Bounds on the lowest ²A₁ and ⁴E levels of three electrons on charges 1, 3/2, 1, 1 and 1 (centred tetrahedron, R = 2 bohr)

Three electrons move in the continuum around fixed point charges: X(2), X(3), X(4) and X(5) form a regular tetrahedron, at a distance R from X(1) at its centre, where R = 2. In atomic units Ĥ = h₁ + h₂ + h₃ + 1/r₁₂ + 1/r₁₃ + 1/r₂₃, with h = −∇²/2 − 1/r_X(1) − (3/2)/r_X(2) − 1/r_X(3) − 1/r_X(4) − 1/r_X(5). Energies omit the Coulomb energy among the centres, 3·1/2 + (3/2)/2 + 3·1/3.266 + 3·(3/2)/3.266 ≈ 4.546. The point group is C3v, with X(1) at (0, 0, 0.18), X(2) at (0, 0, −1.82) and X(3) at (1.89, 0, 0.85) and the others placed by symmetry. In each of the sectors ²A₁ (totally symmetric) and ⁴E (transforming like x), the levels are E₀ ≤ E₁ ≤ …, with each multiplet counted once. Enclose E₀.

Bounds are rounded outwards (lower ones and ρ down, upper ones up). Percentage gaps come from the printed numbers.

The simplest bound unites the centres. With the hydrogen-like g_A = −∇²/2 − 5.5/r_A, h = (2/11)g_X(1) + (3/11)g_X(2) + (2/11)g_X(3) + (2/11)g_X(4) + (2/11)g_X(5), so dropping the repulsion and filling each g's shells gives at least −34.03125 for doublets (1s² 2s) and −22.6875 for quartets (1s 2s 2p). The states of h below −0.75 are counted by the eigenvalues above 1 of its Birman–Schwinger kernel. Expanding that in 1425 Sturmians, with a bound on the rest, shows that eigenvalue number 27 is at most 0.971, so there are only 26: 9×a₁ + 8×e + a₂. Gaussian orbitals |i⟩ approximate those, and a₁ + e more allow for correlation. Bounds on their residuals prove h ≥ Σ eᵢ|i⟩⟨i| − 0.75(1 − P), where P projects on all 29. These are the main ones used below, with their radius about the centre of charge, their mean inverse distance from each kind of centre (which shows where they sit) and their e:

orbital | √⟨r²⟩ | ⟨1/r_X(1)⟩ | ⟨1/r_X(2)⟩ | ⟨1/r_X(3)⟩ | e
1a₁ | 1.52 | 0.97 | 0.85 | 0.44 | −2.7915
2a₁ | 1.93 | 0.70 | 1.12 | 0.42 | −2.3644
1e | 2.17 | 0.56 | 0.36 | 0.59 | −2.0014
3a₁ | 2.42 | 0.77 | 0.44 | 0.50 | −1.6878
4a₁ | 2.6 | 0.50 | 0.45 | 0.41 | −1.4469
2e | 2.6 | 0.45 | 0.47 | 0.41 | −1.4369
3e | 2.9 | 0.41 | 0.35 | 0.38 | −1.2842

Without repulsion a configuration has its bare energy, the sum of its e. Bazley's projection restores part of the repulsion: by Cauchy–Schwarz, 1/r₁₂ is at least the operator that is (Q r₁₂ Q)⁻¹ on a set Q of orbital pairs and 0 elsewhere. One use of it is to split Ĥ into pairs, as half the sum of hᵢ + hⱼ + 2/rᵢⱼ. Each term is then above −4.362 (³A₁) as a triplet and −4.509 (¹A₁) as a singlet. That gives (3/4)(−4.362 − 4.509) ≥ −6.654 for doublets, which have on average 3/2 pairs of each kind, and (3/2)(−4.362) ≥ −6.543 for quartets, whose three pairs are all triplets. With the three projected repulsions kept together, a state with an electron outside P is only known to lie above the other two electrons' bound plus that electron's −0.75. That is a ceiling on the bounds, at −4.999 − 0.75 = −5.749 for doublets and −4.747 − 0.75 = −5.497 for quartets. With all pairs in Q, the sectors with the lowest bounds are:

sector | lowest configuration | bare | configurations | E₀ ≥
²A₁ | (1a₁)² 2a₁ | −2.7915 − 2.7915 − 2.3644 = −7.9474 | 1471 | −6.448
²E | (1a₁)² 1e | −2.7915 − 2.7915 − 2.0014 = −7.5844 | 2709 | −6.221
²A₂ | 1a₁ (1e)² | −2.7915 − 2.0014 − 2.0014 = −6.7943 | 1231 | ceiling
⁴E | 1a₁ 2a₁ 1e | −2.7915 − 2.3644 − 2.0014 = −7.1573 | 1215 | −6.020
⁴A₁ | 1a₁ 2a₁ 3a₁ | −2.7915 − 2.3644 − 1.6878 = −6.8437 | 609 | −5.709
⁴A₂ | 1a₁ (1e)² | −2.7915 − 2.0014 − 2.0014 = −6.7943 | 615 | −5.696

The next bare energies in ²A₁ are 1a₁ (2a₁)² at −7.5203, (1a₁)² 3a₁ at −7.2708 and (1a₁)² 4a₁ at −7.0299. The next bare energies in ⁴E are 1a₁ 2a₁ 2e at −6.5928, 1a₁ 1e 3a₁ at −6.4807 and 1a₁ 2a₁ 3e at −6.4401. With Q limited to pairs of the lowest orbitals (18 s in all), the ceiling and the first two levels' bounds are:

orbitals | ²A₁ ceiling | E₀ ≥ | E₁ ≥ | ⁴E ceiling | E₀ ≥ | E₁ ≥
2 | −5.786 | −6.795 | −6.724 | −5.543 | −6.772 | −6.481
4 | −5.780 | −6.718 | −6.499 | −5.521 | −6.208 | −6.116
5 | −5.762 | −6.489 | −6.459 | −5.509 | −6.196 | −6.057
8 | −5.759 | −6.477 | −6.165 | −5.506 | −6.044 | −6.041
12 | −5.756 | −6.464 | −6.088 | −5.501 | −6.033 | −5.815
19 | −5.753 | −6.459 | −6.085 | −5.500 | −6.027 | −5.563
26 | −5.752 | −6.456 | −6.079 | −5.499 | −6.024 | ceiling
27 | −5.751 | −6.451 | −6.070 | −5.498 | −6.021 | ceiling
29 | −5.749 | −6.448 | −6.068 | −5.497 | −6.020 | ceiling

For a normalized ψ of K symmetrized correlated Gaussians, λ = ⟨Ĥ⟩ is an upper bound and r = (Ĥ − λ)ψ is the residual. If λ < ρ ≤ E₁, then (Ĥ − E₀)(Ĥ − ρ) ≥ 0, which gives Temple's E₀ ≥ λ − ‖r‖²/(ρ − λ). Even with half its kinetic energy, h is certified to stay above −4.5. So with T the electrons' kinetic energy and any s > 0, Ĥ + c ≥ (T + s)/2 for c = 13.5 + s/2. Dividing the product by Ĥ + c discounts the residual's short wavelengths, and gives the weighted bound E₀ ≥ λ − μ(ρ + c)/(ρ − λ) for a certified μ ≥ 2⟨r|(T + s)⁻¹|r⟩. Both norms are rounded up far enough to cover the rounding of λ.

²A₁ has ρ = −6.068, s = 2 and c = 14.5:

K | λ | ‖r‖² | μ | Temple's bound | weighted bound | seconds
2 | −6.197 | 2.51 | 0.263 | −25.7 | −23.388 | 0.2
4 | −6.295 | 2.35 | 0.149 | −16.7 | −11.830 | 0.4
8 | −6.344 | 1.81 | 0.0825 | −12.91 | −8.865 | 1.1
16 | −6.374 | 1.27 | 0.0367 | −10.53 | −7.386 | 3.5
32 | −6.388 | 0.858 | 0.0159 | −9.07 | −6.807 | 12
64 | −6.394 | 0.525 | 0.00520 | −8.01 | −6.529 | 53
128 | −6.3959 | 0.303 | 0.00164 | −7.320 | −6.4381 | 200

In the last row ρ − λ = 0.3279, so the weighted bound subtracts 0.00164·8.432/0.3279 ≤ 0.0422.

⁴E has ρ = −5.497, s = 5 and c = 16:

K | λ | ‖r‖² | μ | Temple's bound | weighted bound | seconds
2 | −5.799 | 2.42 | 0.175 | −13.82 | −11.886 | 0.1
4 | −5.906 | 2.29 | 0.108 | −11.51 | −8.680 | 0.4
8 | −5.957 | 1.67 | 0.0479 | −9.59 | −7.051 | 1
16 | −5.982 | 1.10 | 0.0194 | −8.26 | −6.403 | 2.7
32 | −5.991 | 0.692 | 0.00717 | −7.40 | −6.144 | 12
64 | −5.9946 | 0.386 | 0.00230 | −6.771 | −6.0432 | 44
128 | −5.9956 | 0.232 | 0.000652 | −6.461 | −6.0094 | 190

In the last row ρ − λ = 0.4986, so the weighted bound subtracts 0.000652·10.503/0.4986 ≤ 0.0138.

Here are the lower bounds together. In brackets is each one's gap to the best upper bound, relative to the ionization energy (the ion's ground energy, from a separate trial function, less this level's upper bound: −4.973 + 6.395 = 1.422 for ²A₁) and the mean electron repulsion (1.088 for ⁴E).

method | ²A₁ | ⁴E
united centres | −34.032 (1943%) | −22.688 (1534%)
bare | −7.9474 (109%) | −7.1573 (107%)
pairs | −6.654 (18%) | −6.543 (50%)
Bazley, 29 orbitals | −6.448 (3.7%) | −6.020 (2.2%)
Temple | −7.320 (65%) | −6.461 (43%)
weighted | −6.4381 (3.0%) | −6.0094 (1.3%)
E₀ ∈ | [−6.4381, −6.3959] | [−6.0094, −5.9956]

⁴E − ²A₁ is in [0.3865, 0.4425], and the first row whose bound on ⁴E proves that order is "Bazley, 29 orbitals". Adding at least 4.546 for the centres puts ²A₁ above −1.893, at least 0.232 above separated centres with one 1s electron on a charge 3/2, one 1s electron on a charge 1 and one 1s electron on another charge 1 (−9/8 − 1/2 − 1/2 = −2.125). Adding at least 4.546 for the centres puts ⁴E above −1.464, at least 0.661 above separated centres with one 1s electron on a charge 3/2, one 1s electron on a charge 1 and one 1s electron on another charge 1. The lowest doublet is ²A₁, as the same methods give ²E ≥ −6.221 and at least −5.749 in every other sector. The lowest quartet is ⁴E, as the same methods give ⁴A₁ ≥ −5.709 and ⁴A₂ ≥ −5.696. The last trial functions have these means, which are not bounds (Σ runs over the electrons or their pairs, and equivalent centres are averaged):

state | kinetic energy | r₁₂ | Σ1/rᵢⱼ | Σ1/r_X(1) | Σ1/r_X(2) | Σ1/r_X(3)
²A₁ | 2.311 | 2.68 | 1.352 | 2.299 | 2.415 | 1.379
⁴E | 2.654 | 3.09 | 1.088 | 1.979 | 2.252 | 1.460